Delsarte–Yudin bounds for 32 particles on a circle with the double-Gaussian potential exp(−2.5r²) − 0.5 exp(−7.5r²)

N = 32 classical particles lie on the unit circle in ℝ², and r is the chord between two. The energy E sums exp(−2.5r²) − 0.5 exp(−7.5r²) over all 496 pairs, and E₀ is its minimum. Particles may coincide.

Bounds are rounded outwards (lower ones down, upper ones up). Gaps and the slack on the trial come from the printed bounds, and shares of the slack are rounded so that they add up.

Write exp(−2.5r²) − 0.5 exp(−7.5r²) as f(t), with t = x·y = 1 − r²/2. For a pair at the angle θ put P_k(t) = cos kθ. By the addition theorem, each structure factor S_k = 1 + (1/16) Σ_pairs P_k(t) is a sum of squares. For h = Σ c_k P_k,
E = 512 c₀ − 16 h(1) + Σ_pairs (f − h) + 16 Σ_(k≥1) c_k S_k,
so E₀ ≥ 512 c₀ − 16 h(1) if h ≤ f and c₁, c₂, … ≥ 0. Numerically f = 0.132 + 0.228 P₁ + 0.145 P₂ + 0.0630 P₃ + 0.00882 P₄ − 0.0151 P₅ − 0.0199 P₆ − 0.0163 P₇ + … The negative P₅ term rules out h = f.

Linear programs find h, and interval arithmetic proves h ≤ f. The dual optimum (uncertified) gives a particle w partners at each contact point t, and its first negative S_k shows the least degree worth trying next.
degree | t (w) with w ≥ 0.01 | f(t) | lower bound | next S_k ≤ −0.002 (k ≤ 32) | seconds
1 | −0.032 (31) | 0.006 | 2.8 | S₂ = −30 | 0.03
2 | −1 (10.5), 0.467 (20.5) | 5×10⁻⁵, 0.069 | 22.6 | S₃ = −30 | 0.02
3 | −0.734 (15.1), 0.567 (13.3), 1 (2.6) | 0.0002, 0.114, 0.5 | 44.82 | S₄ = −21 | 0.03
4 | −1 (5.1), −0.534 (10.5), 0.468 (10.9), 1 (4.5) | 5×10⁻⁵, 0.0005, 0.07, 0.5 | 48.669 | S₇ = −4.2 | 0.05
7 | −0.99 (5.4), −0.514 (10.3), 0.478 (10.8), 1 (4.5) | 5×10⁻⁵, 0.001, 0.073, 0.5 | 48.698 | S₈ = −3.3 | 0.05
9 | −1 (5.3), −0.5 (10.7), 0.5 (10.7), 1 (4.3) | 5×10⁻⁵, 0.001, 0.082, 0.5 | 48.726 | – | 0.07

The best of 300 descents puts the particles on 6 sites, to within r = 0.02: 2 sites holding 6 and 4 sites holding 5. Pairs of sites lie at t = −0.999 (×2), −0.995 (×1), −0.568 (×2), −0.486 (×2), −0.443 (×2), 0.444 (×1), 0.485 (×2), 0.528 (×3). Its S_k start 0.029, 0.013, 0.00094, 0.11, 0.91, 31, 0.43. Its verified energy gives 48.726 ≤ E₀ ≤ 48.936. Random positions average 65.27, so the correlation energy (the amount that the upper bound saves) is 16.33. Relative to the correlation energy, the gap is 283% at degree 1, 161% at 2, 25% at 3, 1.6% at 4, 1.5% at 7 and 1.3% at 9.

A short certificate is exactly
h = 0.11069 + 0.1932 P₁ + 0.1253 P₂ + 0.0563 P₃ + 0.0139 P₄ + 0.0005 P₇,
with h ≤ f proved on 16 subintervals. It has h(1) = 0.49989 against f(1) = 0.5, so E₀ ≥ 48.675. Its slack on the trial is 0.261. From unrounded values, the S_k supply 56.3% of that, including S₁ (34.9%), S₂ (10.3%) and S₄ (9.5%). The table shares out the rest, assigning the trial's pairs to the nearest local minimum of f − h.
t | P₁, P₂, P₃, P₄, P₇ | f | h | pairs | share of slack
−0.995 | −0.995, 0.98, −0.955, 0.921, −0.765 | 0.00005 | −0.00011 | 85 | 5.0%
−0.518 | −0.518, −0.463, 0.998, −0.571, −0.621 | 0.00051 | 0.00050 | 170 | 5.9%
0.477 | 0.477, −0.545, −0.997, −0.406, 0.333 | 0.07297 | 0.07296 | 171 | 29.8%
1 | 1, 1, 1, 1, 1 | 0.50000 | 0.49989 | 70 | 3.0%

The same h gives E₀ ≥ 0.055345N² − 0.249945N for every N.
N | lower | trial's sites × occupancy | upper
30 | 42.3121 | 6×5 | 42.3577
31 | 45.438 | 1×6 + 5×5 | 45.625
32 | 48.675 | 2×6 + 4×5 | 48.936
33 | 52.022 | 3×6 + 3×5 | 52.304
34 | 55.480 | 4×6 + 2×5 | 55.736

Must particles come close? If all pairs have r ≥ r₀, h ≤ f is only needed there, and degree 32 gives E ≥ 48.797 for r₀ = 0.02 and E ≥ 49.163 for r₀ = 0.05. The last exceeds the upper bound, so every ground state has a pair with r < 0.05.